Delsarte–Yudin bounds for 96 particles on the sphere S² with the Riesz repulsion 1/r^(3/2)

N = 96 classical particles lie on the unit sphere in ℝ³, and r is the chord between two. The energy E sums 1/r^(3/2) over all 4560 pairs, and E₀ is its minimum.

Bounds are rounded outwards (lower ones down, upper ones up). Gaps come from the printed bounds, and shares of the gap are rounded so that they add up.

With t = x·y = 1 − r²/2, a pair has f(t) = 1/(2 − 2t)^(3/4). The zonal polynomials of S² are P₁ = t, P₂ = (3t² − 1)/2, P₃ = (5t³ − 3t)/2, P₄ = (35t⁴ − 30t² + 3)/8, P₅ = (63t⁵ − 70t³ + 15t)/8, P₆ = (231t⁶ − 315t⁴ + 105t² − 5)/16, … By the addition theorem, each structure factor S_k = 1 + (1/48) Σ_pairs P_k(t) is a sum of squares. For h = Σ c_k P_k,
E = 4608 c₀ − 48 h(1) + Σ_pairs (f − h) + 48 Σ_(k≥1) c_k S_k,
so E₀ ≥ 4608 c₀ − 48 h(1) if h ≤ f and c₁, c₂, … ≥ 0.

Where should h touch f? The uniform moments are ⟨t^j⟩ = 0, 1/3, 0, 1/5, 0, 1/7, 0, 1/9, 0, … If S₁ to S_m vanished, a particle's 95 partners would have Σ t^j = 96⟨t^j⟩ − 1 = −1, 31, −1, 91/5, −1, 89/7, −1, 29/3, −1, … up to j = m. Rule m, the Gauss or Radau quadrature for these sums, puts w partners at each root t of a polynomial. As f's derivatives are nonnegative, its Hermite interpolant there is an h ≤ f. Each has c_k ≥ 0, and proves E₀ ≥ 48 Σ w f. The last column is the rule's own 1 + Σ w P_(m+1)(t), which no real configuration can make negative. The table skips some m, and its entries are calculated from the unrounded t and w.
m | polynomial | t (w) | f(t) | lower bound | S_(m+1)
1 | 95t + 1 | −0.011 (95) | 0.5900 | 2690 | −46
2 | (t + 1)(47t − 15) | −1 (23.74), 0.319 (71.26) | 0.3536, 0.7933 | 3116 | −51
3 | 46t² + t − 15 | −0.582 (47.47), 0.560 (47.53) | 0.4215, 1.101 | 3472 | −35
4 | (t + 1)(75t² − 28t − 15) | −1 (10.55), −0.298 (48.64), 0.671 (35.81) | 0.3536, 0.4890, 1.370 | 3674 | −38
5 | 145t³ + 5t² − 85t − 1 | −0.777 (26.35), −0.012 (42.17), 0.755 (26.48) | 0.3863, 0.5894, 1.705 | 3848 | −29
7 | 700t⁴ + 35t³ − 585t² − 15t + 57 | −0.863 (16.48), −0.349 (30.9), 0.323 (30.92), 0.839 (16.71) | 0.3729, 0.4751, 0.7964, 2.337 | 4055 | −25
12 | degree 7 | −1 (1.92), −0.857 (11.24), −0.548 (17.91), −0.135 (21.03), 0.299 (20.01), 0.671 (15.13), 0.912 (7.76) | 0.3536, 0.3738, 0.4284, 0.5406, 0.7764, 1.370, 3.675 | 4257.1 | −18
16 | degree 9 | −1 (1.11), −0.916 (6.65), …, 0.499 (13.72), 0.752 (10.37), 0.924 (6.05) | 0.3536, 0.3651, …, 0.9985, 1.692, 4.118 | 4285.10 | −5.3
17 | degree 9 | −0.973 (3.32), −0.860 (7.5), …, 0.509 (13.22), 0.755 (10.14), 0.925 (6) | 0.3572, 0.3734, …, 1.014, 1.707, 4.130 | 4285.57 | 5.2
At m = 18, the rule has a root outside (−1, 1). Rule 17 has S₁₉ = 19, S₂₀ = −4.9, S₂₁ = −6.7, S₂₂ = 2.4, S₂₃ = −1.8.

For an explicit h of degree 5, round the nodes to −0.8, −0.8, 0, 0, 0.8, 0.8 (doubled where h is tangent). Calculated unrounded and shown to 4 decimals, f's divided differences are
order 0: 0.3826, 0.3826, 0.5946, 0.5946, 1.9882, 1.9882
order 1: 0.1594, 0.265, 0.446, 1.742, 7.4557
order 2: 0.1319, 0.2262, 1.62, 7.1421
order 3: 0.1179, 0.8711, 6.9026
order 4: 0.4708, 3.7697
order 5: 2.0618
h = 0.3826 + 0.1594(t + 0.8) + 0.1319(t + 0.8)² + 0.1179(t + 0.8)²t + 0.4708(t + 0.8)²t² + 2.0618(t + 0.8)²t²(t − 0.8)
= 0.5946 + 0.446t − 0.4338t² − 0.4484t³ + 2.1202t⁴ + 2.0618t⁵
= 0.874 + 1.0605 P₁ + 0.9223 P₂ + 0.737 P₃ + 0.4846 P₄ + 0.2618 P₅.
Here f − h = (t + 0.8)²t²(t − 0.8)² f⁽⁶⁾(ξ)/720 ≥ 0, h(1) = 4.34 and E₀ ≥ 3819.

Rule 17 violates S₂₀ ≥ 0. Linear programs go further, with h ≤ f proved in interval arithmetic.
degree | k > 17 held at S_k ≈ 0 | nearest shells t (w) with w ≥ 0.01, uncertified | lower bound | next S_k ≤ −0.002 (k ≤ 44) | seconds
20 | 20 | 0.51 (13.18), 0.755 (10.13), 0.925 (6) | 4285.59 | S₂₁ = −11 | 0.1
21 | 20, 21 | 0.513 (12.98), 0.756 (10.08), 0.925 (5.99) | 4285.67 | S₂₂ = −10 | 0.1
22 | 20, 21, 22 | 0.518 (12.58), 0.756 (10), 0.925 (5.98) | 4285.75 | S₂₃ = −12 | 0.1
23 | 20, 21, 22, 23 | 0.529 (11.44), 0.758 (9.86), 0.925 (5.97) | 4285.87 | S₂₄ = −11 | 0.1
44 | 20, 21, 22, 23, 24, 25, 26, 27, 28, 29, 30, 33, 34, 35, 39, 40, 41, 42, 43 | 0.713 (5.4), 0.781 (5.57), 0.925 (5.86) | 4286.51 | – | 0.2

The best of 1000 numerical descents has, numerically, the point group C2, 48 kinds of site and the Delaunay coordinations 5 (×12), 6 (×84), with t from −1 to 0.935. Its verified energy gives 4286.51 ≤ E₀ ≤ 4289.32. Random positions average 6449, so the correlation energy (the amount that the upper bound saves) is 2160. Relative to the correlation energy, the gap is 74% at degree 1, 54% at 2, 38% at 3, 28% at 4, 20% at 5, 11% at 7, 1.5% at 12, 0.20% at 16, 0.17% at 17, 0.17% at 20, 0.17% at 21, 0.17% at 22, 0.16% at 23 and 0.13% at 44.

Of the remaining gap of 2.81, Σ (f − h) supplies 38.7% (all shares are uncertified, and from unrounded values). Here the trial's pairs are assigned to the relaxed optimum's nearest shell in t, for the first 7 of 19:
r | partners, relaxed | partners, trial | share of gap
0.386 | 5.86 | 5.96 | 35.4%
0.662 | 5.57 | 5.4 | 2.6%
0.758 | 5.40 | 5.81 | 0.5%
0.985 | 10.0 | 9.81 | 0.2%
1.100 | 4.63 | 4.65 | under 0.1%
1.237 | 2.61 | 3.63 | under 0.1%
1.285 | 10.2 | 8.9 | under 0.1%
The S_k supply 61.3%, with 27.2% from those that the next table leaves out. Forbidding P_k at degree 44 adds the last column to the relative gap. A 0 means zero within the solvers' tolerance.
k | c_k | relaxed S_k | trial S_k | share of gap | loss
1 | 1.46 | 0 | 8.5×10⁻¹¹ | under 0.1% | 111%
2 | 1.51 | 0 | 7.8×10⁻⁷ | under 0.1% | 67%
14 | 0.0630 | 0 | 0.10 | 11.2% | 0.61%
15 | 0.0322 | 0 | 0.026 | 1.5% | 0.30%
16 | 0.0134 | 0 | 0.49 | 11.4% | 0.078%
17 | 0.00363 | 0 | 1.2 | 7.3% | 0.0070%
18 | 0 | 13 | 11 | 0% | 0
19 | 0 | 2.3 | 0.82 | 0% | 0
20 | 0.00171 | 0 | 0.91 | 2.7% | 0.019%

No slack term can exceed the gap, so a ground state has every r ≥ 0.19 (by interval bounds on the last f − h; the trial's least is 0.360) and S₁ ≤ 2.81/(48c₁) ≤ 0.041, or |Σx| ≤ 2.0.